Ising model on the hcp lattice, with J₁, J₁′, J₂, J₄, J₅ and h

The infinite hcp lattice consists of the integer points (x, y, z) with x − y ≡ 0 mod 3 for even z and x − y ≡ 1 mod 3 for odd z, with metric R² = x² + xy + y² + 2z². Each site has a spin σ = ±1, and H = Σ J σᵢσⱼ − Σ h σᵢ, counting each pair once, with couplings labelled by symmetry class.

class | R² | example | pairs per site
1 | 3 | (0,0,0) to (1,1,0), Δz = 0 | 3
1′ | 3 | (0,0,0) to (1,0,1), Δz = ±1 | 3
2 | 6 | (0,0,0) to (0,2,1) | 3
4 | 9 | (0,0,0) to (2,1,1), Δz = ±1 | 6
5 | 11 | (0,0,0) to (1,1,2) | 6

Bound the ground-state energy per site, E₀, for (J₁, J₁′, J₂, J₄, J₅, h) = (5, 2, −1, 2, 1, 30), (20, −22, 1, 5, 1, 58), (3, 1, 2, 1, 1, 11) and (3, 2, 1, 3, 3, 36).

With spatial averages M = ⟨σ⟩ and C = ⟨σᵢσⱼ⟩, the energy per site is E = 3J₁C₁ + 3J₁′C₁′ + 3J₂C₂ + 6J₄C₄ + 6J₅C₅ − hM. An inequality that holds in every state of a small cluster can be averaged over all the cluster's symmetry images. That makes it a linear constraint on these moments in any configuration, periodic or not. Below, a, b, c, … are the values on a cluster's sites, in order, and brackets give the classes of their pairs. Each step adds a constraint that the last optimum violates, and minimizes E again. The steps were picked from a wider search, with the final certificate known.

For (5, 2, −1, 2, 1, 30), E = −30M + 15C₁ + 6C₁′ − 3C₂ + 12C₄ + 6C₅. Term by term, E ≥ −72 at the moments (M, C₁, C₁′, C₂, C₄, C₅) = (1, −1, −1, 1, −1, −1).
On the pair a (0,0,0), b (1,1,0) [in class 1], L₁ = ⟨(1−a)(1−b)⟩ = 1 − 2M + C₁ ≥ 0. It was −2 at the last optimum; now linear programming gives E ≥ −42 at (1, 1, −1, 1, −1, −1).
On (0,0,0), (1,1,2) [in class 5], L₂ = ⟨(1−a)(1−b)⟩ = 1 − 2M + C₅ ≥ 0. It was −2, but (0, −1, −1, 1, −1, −1) still reaches −42.
On the triangle a (−1,2,0), b (2,1,1), c (0,0,2) [ab, bc in class 4; ac in 5], ⟨(a+b+c)²⟩ = 3 + 4C₄ + 2C₅ ≥ 1, as the sum is odd, so L₃ = 1 + 2C₄ + C₅ ≥ 0. It was −2; now E ≥ −30 at (1, 1, −1, 1, −1, 1).
On (0,0,0), (2,1,1) [in class 4], L₄ = ⟨(1−a)(1−b)⟩ = 1 − 2M + C₄ ≥ 0. It was −2, but (1/3, −1/3, −1, 1, −1/3, −1/3) still reaches −30.
On (0,0,0), (1,0,1) [in class 1′], L₅ = ⟨(1−a)(1−b)⟩ = 1 − 2M + C₁′ ≥ 0. It was −2/3, but (0, −1, −1, 1, −1, 1) still reaches −30.
On (0,0,0), (1,1,0), (1,0,1) [ab in 1; ac, bc in 1′], (a+b+c)² ≥ 1 gives L₆ = 1 + C₁ + 2C₁′ ≥ 0. It was −2; now E ≥ −26 at (1/3, −1/3, −1/3, 1, −1/3, −1/3).
On the tetrahedron a (0,0,0), b (1,1,0), c (−1,2,0), d (0,−1,1) [ab, ac, bc in 1; ad in 1′; bd, cd in 4], ⟨(a+b+c+d−1)²⟩ = 5 − 8M + 6C₁ + 2C₁′ + 4C₄ ≥ 1, so L₇ = 2 − 4M + 3C₁ + C₁′ + 2C₄ ≥ 0. It was −4/3; now E ≥ −39/2 at (1/4, 0, −1/2, 1, −1/4, −1/2).
On the tetrahedron a (0,−1,−1), b (0,0,0), c (1,1,0), d (1,0,1) [bc in 1; ab, bd, cd in 1′; ac in 4; ad in 5], ⟨(a+b+c+d−1)²⟩ = 5 − 8M + 2C₁ + 6C₁′ + 2C₄ + 2C₅ ≥ 1, so L₈ = 2 − 4M + C₁ + 3C₁′ + C₄ + C₅ ≥ 0. It was −5/4; now E ≥ −153/8 at (0, −5/8, −1/8, 1, 0, −1).
On (0,2,−1), (0,0,0), (1,0,1) [bc in 1′; ab in 2; ac in 5], (a−b+c)² ≥ 1 gives L₉ = 1 − C₁′ − C₂ + C₅ ≥ 0. It was −7/8; now E ≥ −18 at (1/2, 0, 0, 1, 0, 0).
The certificate is E + 18 = (3/2)L₂ + (3/2)L₄ + (9/2)L₇ + (3/2)L₈ + 3L₉, in which no term is negative. From above, a search of periodic cells suggests σ = −1 only at (0,0,0), (0,2,1), with periods (0,0,2), (2,2,0), (−2,4,0) (8-site cell, D0₁₉ order). Per cell 12 of 24, 12 of 24, 0 of 24, 24 of 48 and 24 of 48 pairs are antiparallel, which matches the optimum, so E₀ = −18.
Relative to the ordering energy (a uniformly random configuration’s energy minus this one’s), 18, the gap went 300%, 133%, 133%, 67%, 67%, 67%, 44%, 8.3%, 6.3%, 0, and dropping one constraint reopens it to 6.1% (L₂), 5.1% (L₄), 38% (L₇), 8.3% (L₈) or 6.3% (L₉). The simpler choice of σ = −1 only where x + y ≡ 0 mod 2 (4-site cell, B19 order) has moments (0, −1/3, −1/3, 1, −1/3, −1/3), so the certificate's nonzero terms are L₂ = 2/3 and L₄ = 2/3, and it lies (3/2)·(2/3) + (3/2)·(2/3) = 2 above the lower bound.

For (20, −22, 1, 5, 1, 58), E = −58M + 60C₁ − 66C₁′ + 3C₂ + 30C₄ + 6C₅. With L₁ to L₉, E ≥ −135 at (0, −1, 1, −1, 0, −1).
On the sites of L₆, (a+b−c)² ≥ 1 gives L₁₀ = 1 + C₁ − 2C₁′ ≥ 0. It was −2; now E ≥ −1495/21 at (1/3, −1/7, 3/7, −1, −1/3, −1/3).
On the tetrahedron a (0,0,0), b (0,3,0), c (1,0,1), d (−1,1,1) [cd in 1; ac, ad in 1′; bc, bd in 4; ab in a further class 4′, with R² = 9], ⟨(b+c+d−a−1)²⟩ = 5 − 4M + 2C₁ − 4C₁′ + 4C₄ − 2C₄′ ≥ 1, so 2 − 2M + C₁ − 2C₁′ + 2C₄ − C₄′ ≥ 0. On the tetrahedron a (2,−1,0), b (0,0,0), c (3,0,0), d (0,2,1) [ab, ac in 1; bd in 2; ad, cd in 4; bc in 4′], ⟨(a+b+c+d−1)²⟩ = 5 − 8M + 4C₁ + 2C₂ + 4C₄ + 2C₄′ ≥ 1, so 2 − 4M + 2C₁ + C₂ + 2C₄ + C₄′ ≥ 0. Adding these two cancels C₄′ and leaves L₁₁ = 4 − 6M + 3C₁ − 2C₁′ + C₂ + 4C₄ ≥ 0. It was −34/21; now E ≥ −1247/19 at (5/19, −5/19, 7/19, 3/19, −5/19, −9/19).
On the regular tetrahedron a (2,−1,0), b (0,0,0), c (1,1,0), d (1,0,1) [ab, ac, bc in 1; ad, bd, cd in 1′], ⟨(a+b+c−d−1)²⟩ = 5 − 4M + 6C₁ − 6C₁′ ≥ 1, so L₁₂ = 2 − 2M + 3C₁ − 3C₁′ ≥ 0. It was −8/19; now E ≥ −61 at (1/3, 1/9, 5/9, 1/9, −1/3, −1/3).
On (0,0,0), (1,0,1), (1,1,2) [ab, bc in 1′; ac in 5], (a−b+c)² ≥ 1 gives L₁₃ = 1 − 2C₁′ + C₅ ≥ 0. It was −4/9, but (1/4, 0, 1/2, 1/2, −1/2, 0) still reaches −61.
On a (1,0,−1), b (0,0,0), c (1,1,0), d (−1,1,1), e (0,2,1) [bc, de in 1; ab, ac, bd, ce in 1′; be, cd in 2; ad, ae in 5], ⟨(a−b−c+d+e)²⟩ = 5 + 4C₁ − 8C₁′ − 4C₂ + 4C₅ ≥ 1, so L₁₄ = 1 + C₁ − 2C₁′ − C₂ + C₅ ≥ 0. It was −1/2; now E ≥ −415/7 at (1/7, −1/7, 3/7, −1/7, −3/7, −1/7).
The certificate is E + 415/7 = (15/7)L₃ + (57/7)L₁₀ + (45/7)L₁₁ + (68/7)L₁₂ + (3/7)L₁₃ + (24/7)L₁₄. Take σ = −1 only where 2x − 4y + 7z ≡ 0, 1, 2, 3, 6, 11 mod 14 (14-site cell). Per cell 24 of 42, 12 of 42, 24 of 42, 60 of 84 and 48 of 84 pairs are antiparallel, which matches the optimum, so E₀ = −415/7.
Relative to the ordering energy, 415/7, the gap went 128%, 20%, 11%, 2.9%, 2.9%, 0, and dropping one constraint reopens it to 2.9% (L₃), 11% (L₁₀), 13% (L₁₁), 8.5% (L₁₂), 0.36% (L₁₃) or 2.9% (L₁₄). As C₅ = −1/7 + (4/7)L₃ − (10/7)L₁₀ − (2/7)L₁₁ + (6/7)L₁₂ + (5/7)L₁₃ − (2/7)L₁₄, any configuration within ε of E₀ has −1/7 − (10/57)ε ≤ C₅ ≤ −1/7 + (5/3)ε.

For (3, 1, 2, 1, 1, 11), E = −11M + 9C₁ + 3C₁′ + 6C₂ + 6C₄ + 6C₅. With L₁ to L₁₄, E ≥ −236/13 at (−2/13, −11/13, −1/13, −1, 0, −1).
On (0,2,−1), (0,0,0), (2,1,1) [ab in 2; bc in 4; ac in 5], (a+b+c)² ≥ 1 gives L₁₅ = 1 + C₂ + C₄ + C₅ ≥ 0. It was −1; now E ≥ −101/7 at (1/7, −5/7, −1/7, −1, 3/7, −3/7).
On (0,0,0), (1,1,0), (−1,2,0) [all pairs in class 1], (a+b+c)² ≥ 1 gives L₁₆ = 1 + 3C₁ ≥ 0. It was −8/7; now E ≥ −13 at (1/3, −1/3, −1/9, −1, 2/9, −2/9).
On the rectangle a (2,−1,0), b (0,0,0), c (2,1,1), d (0,2,1) [ab, cd in 1; ac, bd in 2; ad, bc in 4], ⟨(a+b+c+d−1)²⟩ = 5 − 8M + 4C₁ + 4C₂ + 4C₄ ≥ 1, so L₁₇ = 1 − 2M + C₁ + C₂ + C₄ ≥ 0. It was −7/9; now E ≥ −71/6 at (1/6, −1/3, −1/3, −1, 2/3, −2/3).
On the tetrahedron a (2,1,−1), b (0,0,0), c (1,0,1), d (0,2,1) [cd in 1; bc in 1′; bd in 2; ab in 4; ac, ad in 5], ⟨(a+b+c+d−1)²⟩ = 5 − 8M + 2C₁ + 2C₁′ + 2C₂ + 2C₄ + 4C₅ ≥ 1, so L₁₈ = 2 − 4M + C₁ + C₁′ + C₂ + C₄ + 2C₅ ≥ 0. It was −1; now E ≥ −10 at (0, −1/3, −1/3, −1, 1/3, −1/3).
On a (2,−1,0), b (0,0,0), c (3,0,0), d (−1,2,0), e (2,2,0), f (0,3,0), g (1,0,1), k (2,1,1), l (0,2,1), m (1,1,2), add these lines, whose means follow the arrows:
  −(a + b + c + d + e + f + g + k + l + m) → −10M
  ab + ac + bd + ce + df + ef + gk + gl + kl → 9C₁
  gm + km + lm → 3C₁′
  ak + bl + cg + dg + el + fk → 6C₂
  al + bk + cl + dk + eg + fg → 6C₄
  am + bm + cm + dm + em + fm → 6C₅
Over 2¹⁰ states the least sum is −8, so L₁₉ = 8 − 10M + 9C₁ + 3C₁′ + 6C₂ + 6C₄ + 6C₅ ≥ 0. It was −2; now E ≥ −33/4 at (1/4, −1/3, −1/3, −1, 5/6, −1/12).
The certificate is E + 33/4 = (1/8)L₁₆ + (3/8)L₁₇ + (3/8)L₁₈ + (7/8)L₁₉. Take σ = −1 only where x + y + 4z ≡ 0, 2, 5 mod 8 (16-site cell). Per cell 32 of 48, 20 of 48, 28 of 48, 48 of 96 and 64 of 96 pairs are antiparallel, and the moments are (1/4, −1/3, 1/6, −1/6, 0, −1/3), so E₀ = −33/4.
Relative to the ordering energy, 33/4, the gap went 120%, 75%, 58%, 43%, 21%, 0, and dropping one constraint reopens it to 0.43% (L₁₆), 3.0% (L₁₇), 1.6% (L₁₈) or 21% (L₁₉). The simpler choice of σ = −1 only where y ≡ 0, 1 mod 4 (8-site cell) has moments (0, −1/3, 1/3, −1/3, −1/3, −1/3), so the certificate's nonzero term is L₁₈ = 2/3, and it lies (3/8)·(2/3) = 1/4 above the lower bound.

For (3, 2, 1, 3, 3, 36), E = −36M + 9C₁ + 6C₁′ + 3C₂ + 18C₄ + 18C₅. With L₁ to L₁₉, E ≥ −23 at (1/3, 0, 0, 1/3, −1/3, −1/3).
On the tetrahedron a (0,0,0), b (−1,2,0), c (0,−1,1), d (1,1,2) [ab in 1; ac in 1′; bc, cd in 4; ad, bd in 5], ⟨(a+b+c+d−1)²⟩ = 5 − 8M + 2C₁ + 2C₁′ + 4C₄ + 4C₅ ≥ 1, so L₂₀ = 2 − 4M + C₁ + C₁′ + 2C₄ + 2C₅ ≥ 0. It was −2/3; now E ≥ −20 at (1/3, 1/3, 1/3, −1/3, −1/3, −1/3).
On the tetrahedron a (0,2,−1), b (2,−1,0), c (0,0,0), d (2,1,1) [bc in 1; ac, bd in 2; ab, cd in 4; ad in 5], ⟨(a+b+c+d−1)²⟩ = 5 − 8M + 2C₁ + 4C₂ + 4C₄ + 2C₅ ≥ 1, so L₂₁ = 2 − 4M + C₁ + 2C₂ + 2C₄ + C₅ ≥ 0. It was −2/3; now E ≥ −96/5 at (1/5, 1/5, 1/5, −1/5, −1/5, −3/5).
On a (−1,1,−1), b (0,0,0), c (0,3,0), d (1,0,1) [ab, bd in 1′; ac, cd in 4; bc in 4′; ad in 5], ⟨(a−b+c+d−1)²⟩ = 5 − 4M − 4C₁′ + 4C₄ + 2C₅ − 2C₄′ ≥ 1, so 2 − 2M − 2C₁′ + 2C₄ + C₅ − C₄′ ≥ 0. On the tetrahedron a (0,0,0), b (3,0,0), c (2,−1,2), d (1,1,2) [cd in 1; ab in 4′; ac, ad, bc, bd in 5], ⟨(a+b+c+d−1)²⟩ = 5 − 8M + 2C₁ + 8C₅ + 2C₄′ ≥ 1, so 2 − 4M + C₁ + 4C₅ + C₄′ ≥ 0. Adding these two cancels C₄′ and leaves L₂₂ = 4 − 6M + C₁ − 2C₁′ + 2C₄ + 5C₅ ≥ 0. It was −4/5; now E ≥ −189/10 at (1/10, −2/15, 1/15, −7/30, −7/30, −8/15).
On a (−1,1,−1), b (2,1,−1), c (2,−1,0), d (0,0,0), e (3,0,0), f (−1,2,0), g (2,2,0), k (0,3,0), l (1,0,1), m (0,2,1), add:
  −4(a + b + c + k + l + m) → −24M
  4lm + cd + ce + fk + gk → 8C₁
  3(cl + km) − (dl + fm) → 4C₁′
  4(bc + bk) → 8C₂
  5(cm + kl) + 4(ac + ak) + em + gl → 20C₄
  4(al + am + bl + bm) → 16C₅
  4ab − (cf + cg + dk + ek) → 0, in class 4′
  2ck − (dg + ef) → 0, in a further class 6, with R² = 12
Over 2¹⁰ states the least sum is −16, so L₂₃ = 4 − 6M + 2C₁ + C₁′ + 2C₂ + 5C₄ + 4C₅ ≥ 0. It was −17/30; now E ≥ −244/13 at (3/13, −1/3, 7/39, −1/13, −5/39, −1/3).
On a (1,0,−1), b (2,1,−1), c (0,2,−1), d (2,−1,0), e (0,0,0), f (3,0,0), g (−1,2,0), k (2,2,0), l (0,3,0), m (3,−1,1), o (1,0,1), p (−1,1,1), r (2,1,1), s (0,2,1), t (1,3,1), u (1,1,2), add:
  −6(m + p + t + u) − 12(d + e + f + g + k + l) − 18(a + b + c + o + r + s) → −204M
  6(de + df + eg + fk + gl + kl) + 3(mo + mr + op + ps + rt + st) + 2(ab + ac + bc + or + os + rs) → 66C₁
  3(ad + ae + bf + bk + cg + cl + do + eo + fr + gs + kr + ls) → 36C₁′
  6(mu + pu + tu) + 3(af + ag + bd + bl + ce + ck + dr + es + fo + go + ks + lr) → 54C₂
  6(ak + al + be + bg + cd + cf + dp + ds + em + er + fs + ft + gr + gt + km + ko + lo + lp) → 108C₄
  10(ar + as + bo + bs + co + cr) + 6(du + eu + fu + gu + ku + lu) + 3(am + ap + bm + bt + cp + ct) → 114C₅
Over 2¹⁶ states the least sum is −114, so L₂₄ = 19 − 34M + 11C₁ + 6C₁′ + 9C₂ + 18C₄ + 19C₅ ≥ 0. It was −10/13; now E ≥ −75/4 at (1/4, −1/4, 1/4, 0, −1/4, −1/4).
The certificate is E + 75/4 = (3/64)L₁₄ + (33/5)L₂₀ + (381/320)L₂₁ + (141/320)L₂₂ + (33/160)L₂₃ + (9/320)L₂₄. Take σ = −1 only at (1,−2,0), (0,0,0), (3,0,0), (0,3,0), (1,4,0), (1,7,0), (0,−1,1), (1,0,1), (4,0,1), (7,0,1), (1,3,1), (1,6,1), with periods (0,0,2), (4,4,0), (−4,8,0) (32-site cell). Per cell 60 of 96, 36 of 96, 48 of 96, 120 of 192 and 120 of 192 pairs are antiparallel, which matches the optimum, so E₀ = −75/4.
Relative to the ordering energy, 75/4, the gap went 23%, 6.7%, 2.4%, 0.80%, 0.10%, 0, and dropping one constraint reopens it to 17% (L₂₀), 1.8% (L₂₁), 1.6% (L₂₂), 0.24% (L₂₃) or 0.10% (L₂₄). Dropping just L₁₄ costs nothing. The simpler choice of σ = −1 only where x ≡ 0 mod 3 (6-site cell) has moments (1/3, −1/3, 1/9, 1/9, 1/9, −1/3), so the certificate's nonzero terms are L₂₁ = 4/9, L₂₃ = 8/9 and L₂₄ = 4/3, and it lies (381/320)·(4/9) + (33/160)·(8/9) + (9/320)·(4/3) = 3/4 above the lower bound.

The searches whose results were kept took 5 s.